Four particles on a line with contact forces, of masses 2, 2, 1 and 3

In the 1D continuum (ħ = 1), four particles with masses 2, 2, 1 and 3 have
H = p₁²/4 + p₂²/4 + p₃²/2 + p₄²/6 + δ(x₁₂) − 2δ(x₁₃) − 2δ(x₁₄) − 2δ(x₂₃) − 2δ(x₂₄) − 4δ(x₃₄).
E is the bottom of the spectrum at zero total momentum, with no exchange symmetry imposed. Here xᵢⱼ = xᵢ − xⱼ.

Final and intermediate bounds are rounded outwards (lower ones down, upper ones up). Percentage gaps come from the printed bounds.

1. Pairs. If the momentum k is conjugate to a separation x, the lowest level of ak² − gδ(x) is −g²/(4a). A sum of such terms is at least the sum of their minima, and repulsions can be dropped. If each particle splits its kinetic energy equally among its attractive pairs, they get a = 7/24, 13/72, 7/24, 13/72, 2/9, and E ≥ −(2·4/(7/24) + 2·4/(13/72) + 16/(2/9))/4 = −3270/91 ≥ −35.94.

2. Local energy. The kinks of ψ = exp(−(1/15)(−15|x₁₂| + 20|x₁₃| + 36|x₁₄| + 20|x₂₃| + 36|x₂₄| + 45|x₃₄|)) cancel every δ. With the particles in a given order, ψ decays along each gap at a rate that sums the coefficients across it. Let Q = Σ (change of rate at a particle)²/(its mass). With rates in units of 1/15, Hψ/ψ = −(1/450)Q. Up to symmetry the orders are
1234: rates 41, 112, 117; Q = 41²/2 + 71²/2 + 5² + 117²/3 = 7949
1243: rates 41, 112, 85; Q = 41²/2 + 71²/2 + 27²/3 + 85² = 10829
1324: rates 41, 86, 117; Q = 41²/2 + 45² + 31²/2 + 117²/3 = 7909
1342: rates 41, 86, 41; Q = 41²/2 + 45² + 45²/3 + 41²/2 = 4381
1423: rates 41, 86, 85; Q = 41²/2 + 45²/3 + 1²/2 + 85² = 8741
3124: rates 85, 86, 117; Q = 85² + 1²/2 + 31²/2 + 117²/3 = 12269
By Barta's inequality the worst order, 3124, gives E ≥ −(1/450)·12269 = −12269/450 ≥ −27.27.

3. The same ψ as a trial state. An order's weight is its relative multiplicity (1 unless marked) over the product of its rates:
Σ weights = 1/537264 + 1/390320 + 1/412542 + 1/144566 + 1/299710 + 1/855270 ≤ 0.000018271,
Σ weights·Q = 7949/537264 + 10829/390320 + 7909/412542 + 4381/144566 + 8741/299710 + 12269/855270 ≥ 0.13552,
so E ≤ −(1/450)·0.13552/0.000018271 ≤ −16.48.

Result: −27.27 ≤ E ≤ −16.48. Relative to the trial state's total binding, 16.48, the gaps are 118% (equal shares) and 65.5% (local energy). Orders equivalent to 3124 hold 6.4% of ψ², and those equivalent to 1342, with the largest weight, hold 37.9%.

The same argument bounds each pair of fragments. Their largest Q (0 for one without attraction) add up to one of these values, each shown for one split:
234 and 1: 65² + 16²/2 + 81²/3 = 6540
124 and 3: 21²/2 + 51²/2 + 72²/3 = 3249
123 and 4: 5²/2 + 35²/2 + 40² = 2225
34 and 12: 45² + 45²/3 = 2700
24 and 13: 36²/2 + 36²/3 + 20²/2 + 20² = 1680
So the break-up threshold is at least −(1/450)·6540 ≥ −14.54, and the cluster is bound by at least 1.94.